Gap between bands 1 and 2 in the continuum model of graphene twisted by 1.1°

Write wave vectors in the basis of two unit moiré reciprocal vectors, the second 60° anticlockwise of the first, so that G has integer entries and K = (1/3, 1/3). In one valley and in meV, layer 1 has 330 σ·p with p = k + G + K, and layer 2 has 330 σ·p with p = k + G − K. Tunnelling from 2 to 1 is T = Σ (60 + 120 σ·n) exp(iq·r), over q = (−1/3, −1/3), (2/3, −1/3), (−1/3, 2/3), where n is q's direction turned anticlockwise by 90°. Number the bands in order as …, −1, 1, …, continuing from the bare cones. Bound Δ = min E₂(k) − max E₁(k).

Bounds, including those on ‖W‖ and |k| below, are rounded outwards (lower ones down, upper ones up). Percentages and bounds on Δ come from the printed numbers.

T is 60 times one sum of three phases on its diagonal, and 120 times two others off it, and the three sums' squared sizes add up to 9. So W, which is all of H but the kinetic term, has ‖W‖ ≤ 3√(60² + 120²) ≤ 403.

H has no lowest level, so a truncated matrix A gives no bound by itself. In the window |E| < 140, and for |k| ≤ 0.578, an omitted wave keeps a margin d = 330(|G ± K| − 0.578) − 403 − 140. If every d is positive, the omitted block of H − E has an inverse between ±1/d, even while W is being switched on. So by the Schur complement, with N states kept, bands 1 and 2 lie between levels N/2 + 1 and N/2 + 2 of A − R and the same levels of A + R, where R = Σ W|p⟩⟨p|W/d over the omitted states. A bound counts only if it falls inside the window. Where a coarse search puts the edges:

states | least d | E₁ at Γ, in A | certified | E₂ at (1/12, −1/12), in A | certified
24 | 330(√(7/3) − 0.578) − 543 ≈ −230 | 11.33 | no bound | 61.25 | no bound
48 | 330(√(13/3) − 0.578) − 543 ≈ −47 | 11.15 | no bound | 59.81 | no bound
108 | 330(√(25/3) − 0.578) − 543 ≈ 219 | 10.959 | [10.941, 10.977] | 59.741 | [59.725, 59.757]

In A, E₁ is too high with 24 or 48 states, and E₂ is too high with 24 or 48 states. Threefold rotations leave 1/3 of the zone, a polygon with corners Γ = (0, 0), M′ = (1/2, −1/2), M = (0, 1/2), K′ = (2/3, −1/3) and K = (1/3, 1/3).

k | bare cones | E₁ | E₂
Γ | 191, 191 | [10.9, 11.0] | [61.6, 61.8]
M′ | 95, 95 | [3.2, 3.5] | [114.9, 115.3]
K | 0, 191 | [−0.1, 0.3] | [116.4, 117.0]
K′ | 0, 191 | [−0.1, 0.3] | [116.4, 117.0]

A is affine in k. On a triangle, the top Ritz value of A + R in the centre's states up to band 1 is convex, and so greatest at a corner. Six triangles give E₁ ≤ 35.3:

corners | top Ritz value there
Γ, (0, 1/4), (1/6, 1/6) | 26.5, 7.5, 8.1
Γ, M′, (1/3, −1/6) | 35.3, 17.2, 6.6
Γ, K′, K | 34.0, 29.1, 29.1
(0, 1/4), M, (1/6, 1/6) | 6.0, 9.0, 8.6
(1/6, 1/6), M, K | 9.6, 9.3, 6.4
(1/3, −1/6), M′, K′ | 9.6, 9.3, 6.4

For E₂, add to A − R a large multiple of the projector on the centre's states up to band 1. By its rank, the least eigenvalue is still at most the level that bounds E₂. That is concave, and so least at a corner. Six triangles give E₂ ≥ 28.3:

corners | least eigenvalue there
Γ, M, (1/6, 1/6) | 31.2, 104.5, 79.6
Γ, (1/3, −1/6), K | 28.3, 60.9, 97.0
Γ, M′, (1/3, −1/6) | 31.2, 104.5, 79.6
(1/6, 1/6), M, K | 80.4, 107.4, 111.6
(1/3, −1/6), M′, K′ | 80.4, 107.4, 111.6
(1/3, −1/6), K′, K | 73.1, 101.5, 86.7

Conversely, E₁ ≥ 10.941 at Γ and E₂ ≤ 58.801 at about (0.070, 0), found by the bisection below, so Δ ≤ 47.860. The slack is the distance to that, as a share of its size. Now bisect the worst cell repeatedly, each half keeping its parent's bound if that is better.

triangles | max E₁ ≤ | min E₂ ≥ | Δ ≥ | slack | time
6 + 6 | 35.3 | 28.3 | −7.0 | 115% | 0.2 s
24 + 24 | 14.5 | 57.1 | 42.6 | 11% | 0.9 s
100 + 100 | 10.978 | 58.753 | 47.775 | 0.18% | 3.7 s

So 47.775 ≤ Δ ≤ 47.860 meV. Discarding the cells whose bounds rule them out puts the maximum within 0.073 of Γ and the minimum within 0.074 of (0.07, 0), up to symmetry.